A ladder of bounds on the lowest ¹Σ⁺, ³Σ⁺ and ³Π levels of LiHeH₂⁵⁺ (line with spacings R, 2R/3 and R, R = 1.25 bohr)

Two electrons move in the continuum around fixed nuclei: Li, H(1), He and H(2) lie on a line in that order, with spacings R, 2R/3 and R, where R = 1.25. In atomic units Ĥ = h₁ + h₂ + 1/r₁₂, with h = −∇²/2 − 3/r_Li − 1/r_H(1) − 2/r_He − 1/r_H(2). Energies omit the nuclear repulsion, 2/0.8333 + 2/1.25 + 3/1.25 + 1/2.0833 + 6/2.0833 + 3/3.3333 ≈ 10.660. The point group is C∞v, of whose rotations about the z axis only multiples of 45° are used to sort the states. In each of the sectors ¹Σ⁺ (totally symmetric), ³Σ⁺ and ³Π (transforming like x), the levels are E₀ ≤ E₁ ≤ …, with each multiplet counted once. Enclose E₀.

Bounds are rounded outwards (lower ones and ρ down, upper ones up). Percentage gaps come from the printed numbers.

The simplest bound unites the centres. With the hydrogen-like g_A = −∇²/2 − 7/r_A, h = (3/7)g_Li + (1/7)g_H(1) + (2/7)g_He + (1/7)g_H(2), so dropping the repulsion and filling each g's shells gives at least −49 for singlets (1s²) and −30.625 for triplets (1s 2s). The states of h below −1.26 are counted by the eigenvalues above 1 of its Birman–Schwinger kernel. Expanding that in 2024 Sturmians, with a bound on the rest, shows that eigenvalue number 26 is at most 0.981, so there are only 25: 9×σ + 5×π + 2×δ + φ. Gaussian orbitals |i⟩ approximate those, and 4×σ + 2×π more allow for correlation. Bounds on their residuals prove h ≥ Σ eᵢ|i⟩⟨i| − 1.26(1 − P), where P projects on all 33. These are the main ones used below, with their radius about the centre of charge, their mean inverse distance from each kind of centre (which shows where they sit) and their e:

orbital | √⟨r²⟩ | ⟨1/r_Li⟩ | ⟨1/r_H(1)⟩ | ⟨1/r_He⟩ | ⟨1/r_H(2)⟩ | e
1σ | 1.30 | 2.87 | 0.90 | 0.53 | 0.31 | −6.627
2σ | 1.02 | 0.67 | 1.38 | 2.00 | 0.70 | −5.468
3σ | 1.40 | 0.83 | 1.21 | 1.06 | 0.79 | −3.638
1π | 1.53 | 0.72 | 0.82 | 0.68 | 0.41 | −3.156
4σ | 2.1 | 0.52 | 0.64 | 0.89 | 0.85 | −2.713
5σ | 2.3 | 0.77 | 0.56 | 0.46 | 0.45 | −2.529
2π | 1.9 | 0.64 | 0.62 | 0.66 | 0.49 | −2.478
3π | 2.9 | 0.42 | 0.50 | 0.46 | 0.39 | −1.772

¹Σ⁺ has 13·14/2 (σ⊗σ) + 7·8/2 (π⊗π) + 2·3/2 (δ⊗δ) + 1·2/2 (φ⊗φ) = 123 configurations. ³Σ⁺ has 13·12/2 (σ⊗σ) + 7·6/2 (π⊗π) + 2·1/2 (δ⊗δ) = 100 configurations. ³Π has 13·7 (σ⊗π) + 7·2 (π⊗δ) + 2·1 (δ⊗φ) = 107 configurations. Without repulsion a configuration has its bare energy, the sum of its e. A state with an electron outside P is only known to lie above −6.627 − 1.26 = −7.887, a ceiling on every bound from these orbitals. Bazley's projection restores part of the repulsion: by Cauchy–Schwarz, 1/r₁₂ is at least the operator that is (Q r₁₂ Q)⁻¹ on a set Q of configurations and 0 elsewhere, so that replacement lowers every level.

Alone in Q, a configuration is lifted by 1/⟨r₁₂⟩, which is less than its true ⟨1/r₁₂⟩, while the others stay at their bare energies. The lowest few are:

sector | configuration | bare | ⟨r₁₂⟩ | bare + 1/⟨r₁₂⟩ | ⟨1/r₁₂⟩
¹Σ⁺ | (1σ)² | −6.627 − 6.627 = −13.254 | 0.7906 | −11.99 | 1.77
¹Σ⁺ | 1σ 2σ | −6.627 − 5.468 = −12.095 | 1.816 | −11.54 | 0.728
¹Σ⁺ | (2σ)² | −5.468 − 5.468 = −10.936 | 1.074 | −10.00 | 1.30
¹Σ⁺ | 1σ 3σ | −6.627 − 3.638 = −10.265 | 1.844 | −9.72 | 0.849
³Σ⁺ | 1σ 2σ | −6.627 − 5.468 = −12.095 | 1.961 | −11.59 | 0.564
³Σ⁺ | 1σ 3σ | −6.627 − 3.638 = −10.265 | 1.938 | −9.75 | 0.658
³Σ⁺ | 1σ 4σ | −6.627 − 2.713 = −9.340 | 2.647 | −8.96 | 0.464
³Σ⁺ | 1σ 5σ | −6.627 − 2.529 = −9.156 | 1.979 | −8.65 | 0.635
³Π | 1σ 1π | −6.627 − 3.156 = −9.783 | 1.769 | −9.22 | 0.669
³Π | 1σ 2π | −6.627 − 2.478 = −9.105 | 2.145 | −8.64 | 0.588
³Π | 2σ 1π | −5.468 − 3.156 = −8.624 | 1.832 | −8.08 | 0.636
³Π | 1σ 3π | −6.627 − 1.772 = −8.399 | 2.963 | −8.06 | 0.417

With Q made of all configurations of the lowest orbitals (31 s in all), each sector's first two levels are bounded as follows:

orbitals | size of Q in ¹Σ⁺ | E₀ ≥ | E₁ ≥ | size of Q in ³Σ⁺ | E₀ ≥ | E₁ ≥ | size of Q in ³Π | E₀ ≥ | E₁ ≥
1 | 1 | −12.095 | −11.990 | 0 | −12.095 | −10.265 | 0 | −9.783 | −9.105
2 | 3 | −11.996 | −11.448 | 1 | −11.585 | −10.265 | 0 | −9.783 | −9.105
3 | 6 | −11.989 | −11.405 | 3 | −11.564 | −9.722 | 0 | −9.783 | −9.105
5 | 7 | −11.986 | −11.405 | 3 | −11.564 | −9.722 | 3 | −9.218 | −9.105
7 | 16 | −11.963 | −11.398 | 10 | −11.559 | −9.695 | 5 | −9.214 | −9.105
12 | 25 | −11.955 | −11.385 | 16 | −11.557 | −9.687 | 14 | −9.204 | −8.592
18 | 47 | −11.951 | −11.383 | 34 | −11.556 | −9.685 | 36 | −9.194 | −8.578
25 | 64 | −11.947 | −11.382 | 47 | −11.555 | −9.683 | 57 | −9.192 | −8.569
29 | 91 | −11.927 | −11.363 | 71 | −11.553 | −9.669 | 80 | −9.187 | −8.568
33 | 123 | −11.878 | −11.327 | 100 | −11.549 | −9.663 | 107 | −9.178 | −8.550

For a normalized ψ of K symmetrized correlated Gaussians, λ = ⟨Ĥ⟩ is an upper bound and r = (Ĥ − λ)ψ is the residual. If λ < ρ ≤ E₁, then (Ĥ − E₀)(Ĥ − ρ) ≥ 0, which gives Temple's E₀ ≥ λ − ‖r‖²/(ρ − λ). Even with half its kinetic energy, h is certified to stay above −13. So with T the electrons' kinetic energy and any s > 0, Ĥ + c ≥ (T + s)/2 for c = 26 + s/2. Dividing the product by Ĥ + c discounts the residual's short wavelengths, and gives the weighted bound E₀ ≥ λ − μ(ρ + c)/(ρ − λ) for a certified μ ≥ 2⟨r|(T + s)⁻¹|r⟩. Both norms are rounded up far enough to cover the rounding of λ.

¹Σ⁺ has ρ = −11.327, s = 5 and c = 28.5:

K | λ | ‖r‖² | μ | Temple's bound | weighted bound | seconds
4 | −11.529 | 26.5 | 0.327 | −142.8 | −39.329 | 0.2
8 | −11.723 | 21.0 | 0.156 | −64.8 | −18.489 | 0.4
16 | −11.782 | 13.6 | 0.0548 | −41.7 | −13.851 | 0.7
32 | −11.803 | 6.35 | 0.00904 | −25.2 | −12.130 | 1.6
64 | −11.8065 | 3.16 | 0.00133 | −18.40 | −11.8542 | 4.5
128 | −11.80704 | 1.08 | 0.000112 | −14.06 | −11.81105 | 13
256 | −11.807080 | 0.453 | 9.91×10⁻⁶ | −12.751 | −11.807435 | 51

In the last row ρ − λ = 0.480080, so the weighted bound subtracts 9.91×10⁻⁶·17.173/0.480080 ≤ 0.000355.

³Σ⁺ has ρ = −9.663, s = 5 and c = 28.5:

K | λ | ‖r‖² | μ | Temple's bound | weighted bound | seconds
4 | −11.379 | 21.7 | 0.234 | −24.1 | −13.948 | 0.2
8 | −11.486 | 14.7 | 0.0831 | −19.55 | −12.345 | 0.5
16 | −11.524 | 9.32 | 0.0232 | −16.54 | −11.759 | 1.1
32 | −11.5335 | 4.51 | 0.00521 | −13.95 | −11.5860 | 2.6
64 | −11.53553 | 2.21 | 0.000647 | −12.72 | −11.54204 | 6.2
128 | −11.535763 | 0.772 | 6.18×10⁻⁵ | −11.948 | −11.536385 | 17
256 | −11.5357851 | 0.338 | 5.82×10⁻⁶ | −11.717 | −11.5358437 | 54

In the last row ρ − λ = 1.8727851, so the weighted bound subtracts 5.82×10⁻⁶·18.837/1.8727851 ≤ 0.0000586.

³Π has ρ = −8.55, s = 5 and c = 28.5 (its Gaussians also reach ³Φ, which Bazley's bound puts above −7.887):

K | λ | ‖r‖² | μ | Temple's bound | weighted bound | seconds
4 | −9.049 | 16.3 | 0.126 | −41.8 | −14.087 | 0.3
8 | −9.126 | 10.7 | 0.0551 | −27.8 | −11.035 | 0.7
16 | −9.155 | 6.96 | 0.0184 | −20.7 | −9.762 | 1.9
32 | −9.163 | 3.75 | 0.00416 | −15.29 | −9.299 | 3.7
64 | −9.1655 | 1.66 | 0.000754 | −11.87 | −9.1900 | 8.9
128 | −9.16584 | 0.719 | 0.000140 | −10.34 | −9.17038 | 25
256 | −9.16589 | 0.324 | 3.16×10⁻⁵ | −9.692 | −9.16692 | 95

In the last row ρ − λ = 0.61589, so the weighted bound subtracts 3.16×10⁻⁵·19.95/0.61589 ≤ 0.00103.

Here are the lower bounds together. In brackets is each one's gap to the best upper bound, relative to the ionization energy (the ion's ground energy, from a separate trial function, less this level's upper bound: −6.624 + 11.807 = 5.183 for ¹Σ⁺, −6.624 + 11.535 = 4.911 for ³Σ⁺, −6.624 + 9.165 = 2.541 for ³Π).

method | ¹Σ⁺ | ³Σ⁺ | ³Π
united centres | −49 (718%) | −30.625 (389%) | −30.625 (845%)
bare | −13.254 (28%) | −12.095 (11%) | −9.783 (24%)
Bazley, one configuration | −12.095 (5.6%) | −11.585 (1.0%) | −9.218 (2.1%)
Bazley, 33 orbitals | −11.878 (1.4%) | −11.549 (0.27%) | −9.178 (0.48%)
Temple | −12.751 (18%) | −11.717 (3.7%) | −9.692 (21%)
weighted | −11.807435 (0.0068%) | −11.5358437 (0.0012%) | −9.16692 (0.041%)
E₀ ∈ | [−11.807435, −11.807080] | [−11.5358437, −11.5357851] | [−9.16692, −9.16589]

³Σ⁺ − ¹Σ⁺ is in [0.2712363, 0.2716499], and the first row whose bound on ³Σ⁺ proves that order is "Bazley, one configuration". ³Π − ¹Σ⁺ is in [2.640160, 2.641545], and the first row whose bound on ³Π proves that order is "bare". Adding 10.66 for the centres puts ¹Σ⁺ above −1.148, at least 6.074 above separated ground-state Li⁺ + He²⁺ + H⁺ + H⁺ (at most −(3 − 5/16)² ≤ −7.222, by a screened 1s² trial function). Adding 10.66 for the centres puts ³Σ⁺ above −0.876, at least 5.624 above separated ground-state Li²⁺ + He⁺ + H⁺ + H⁺ (−9/2 − 2 = −6.5). The lowest triplet is ³Σ⁺, as the same methods give ³Π ≥ −9.16692, ³Δ ≥ −8.169 and at least −7.887 in every other sector. The last trial functions have these means, which are not bounds (Σ runs over the electrons, and equivalent centres are averaged):

state | kinetic energy | r₁₂ | 1/r₁₂ | Σ1/r_Li | Σ1/r_H(1) | Σ1/r_He | Σ1/r_H(2)
¹Σ⁺ | 6.408 | 1.45 | 0.990 | 4.196 | 2.166 | 1.813 | 0.825
³Σ⁺ | 6.893 | 2.04 | 0.537 | 3.527 | 2.191 | 2.577 | 1.040
³Π | 5.603 | 2.06 | 0.563 | 3.453 | 1.666 | 1.260 | 0.786